Temple and Lehmann bounds for a sum of two powers in the p wave

In the continuum in three dimensions, H = −∇² + V(r) (ħ = 1, mass ½), with V(r) = r^(1/3) − 0.2/r. Bound the lowest level E with ℓ = 1, using N-term polynomials in r times r² e^(−0.5r) or in r² times r² e^(−0.06r²) as reduced radial functions. Errors are relative to the kinetic energy.

Bounds are rounded outwards (lower ones down, upper ones up), and Temple's parameter ρ is rounded down. Errors and the gap come from the printed numbers.

Temple's bound, E ≥ ⟨H⟩ − σ²/(ρ − ⟨H⟩) with σ² = ⟨H²⟩ − ⟨H⟩², follows from (H − E)(H − ρ) ≥ 0. It needs a ρ above ⟨H⟩ and no higher than the rest of this sector's spectrum. Interval arithmetic shows V + 2/r² ≥ 2.4314 + 0.01851564/sinh²(0.13r) − 1.11556224 sech²(0.13r). That Pöschl–Teller potential, a constant plus α²s(s − 1)/sinh²(αr) − α²b(b + 1) sech²(αr) with α = 0.13, s = 1.66 and b = 7.64, adds −α²(b − s − 2n)² to that constant for n nodes. It therefore has its second level at 2.4314 − (0.13·3.98)² ≈ 2.1637, so take ρ = 2.16. For reference, node counting gives 1.85263794 < E < 1.85263795, with a kinetic energy near 0.295. The tables give the N-term Ritz upper bound, that state's variance and Temple bound, and Lehmann's lower bound. Brackets give errors from the middle of the node count's interval.

For u = r² e^(−0.5r), Hu/u = 1.8/r − 0.25 + r^(1/3). ⟨1/r⟩ = 1/4 = 0.25 and ⟨r^(1/3)⟩ ≈ 1.67204, so ⟨H⟩ ≈ 1.87204. The square is 3.24/r² − 0.9/r + 3.6/r^(2/3) + 0.0625 − 0.5r^(1/3) + r^(2/3), so ⟨H²⟩ ≈ 0.27000 − 0.22500 + 1.38908 + 0.06250 − 0.83602 + 2.86055 ≈ 3.52111 and σ² ≈ 0.01658. Temple subtracts 0.01658/0.2880 ≈ 0.05757.
With u normalized and ru added, the matrices of 1, H and H² are S ≈ [[1, 5], [5, 30]], H ≈ [[1.87204, 9.46755], [9.46755, 58.9778]] and G ≈ [[3.52111, 17.9715], [17.9715, 116.837]]. From the unrounded entries, Ritz's equation is λ² − 4.09271λ + 4.15487 ≈ 0. Lehmann's bound, the best Temple bound in the span, is the root below ρ of det(G − ρH − λ(H − ρS)), here λ² − 5.29134λ + 6.34597 ≈ 0.
N | Ritz | its σ² | its Temple bound | Lehmann
1 | 1.8721 (6.6%) | 0.0166 | 1.814 (13%) | 1.814 (13%)
2 | 1.866 (4.5%) | 0.0245 | 1.782 (24%) | 1.837 (5.3%)
3 | 1.8579 (1.8%) | 0.00729 | 1.833 (6.7%) | 1.8507 (0.66%)
4 | 1.85314 (0.17%) | 0.000479 | 1.8515 (0.39%) | 1.85212 (0.18%)
6 | 1.852721 (0.028%) | 0.000346 | 1.8515 (0.39%) | 1.85234 (0.10%)
8 | 1.8526399 (0.00066%) | 3.05×10⁻⁶ | 1.8526299 (0.0027%) | 1.8526304 (0.0026%)
At N = 8 (80 ms), the Ritz state's innermost 1% of probability carries 14% of σ², and its outermost 1% carries 61%. The node count's ρ = 2.179 would take Lehmann's bound to 1.8526325 (0.0018%).

For u = r² e^(−0.06r²), Hu/u = −0.2/r + 0.6 + r^(1/3) − 0.0144r². ⟨1/r⟩ = 4√3/(15√π) ≈ 0.26058801, ⟨r^(1/3)⟩ ≈ 1.6115641 and ⟨r²⟩ = 125/6 ≈ 20.833333, so ⟨H⟩ ≈ 1.8594465. The square is 0.04/r² − 0.24/r − 0.4/r^(2/3) + 0.36 + 1.2r^(1/3) + r^(2/3) + 0.00576r − 0.01728r² − 0.0288r^(7/3) + 0.00020736r⁴, so ⟨H²⟩ ≈ 0.0032000 − 0.0625411 − 0.1606377 + 0.3600000 + 1.9338769 + 2.6301201 + 0.0250164 − 0.3600000 − 1.0314010 + 0.1260000 ≈ 3.4636336 and σ² ≈ 0.006092. Temple subtracts 0.006092/0.3006 ≈ 0.02027.
Adding r²u gives S ≈ [[1, 20.8333], [20.8333, 607.639]], H ≈ [[1.85945, 38.6939], [38.6939, 1192.35]] and G ≈ [[3.46363, 71.9863], [71.9863, 2362.72]]. From the unrounded entries, Ritz's equation is λ² − 4.089449λ + 4.146558 ≈ 0. Lehmann's is λ² − 4.335717λ + 4.591587 ≈ 0.
N | Ritz | its σ² | its Temple bound | Lehmann
1 | 1.8595 (2.3%) | 0.00609 | 1.839 (4.6%) | 1.839 (4.6%)
2 | 1.8595 (2.3%) | 0.00610 | 1.839 (4.6%) | 1.839 (4.6%)
3 | 1.85357 (0.32%) | 0.00187 | 1.8474 (1.8%) | 1.8486 (1.4%)
4 | 1.85339 (0.25%) | 0.00157 | 1.8482 (1.5%) | 1.8487 (1.3%)
6 | 1.85283 (0.065%) | 0.000664 | 1.8506 (0.69%) | 1.8508 (0.62%)
8 | 1.852712 (0.025%) | 0.000360 | 1.8515 (0.39%) | 1.8516 (0.35%)
At N = 8 (0.2 s), the Ritz state's innermost 1% of probability carries 62% of σ², and its outermost 1% carries 5%.

With ρ = 2.16, the tables give at best 1.8526304 ≤ E ≤ 1.8526399, a gap of 0.0032%.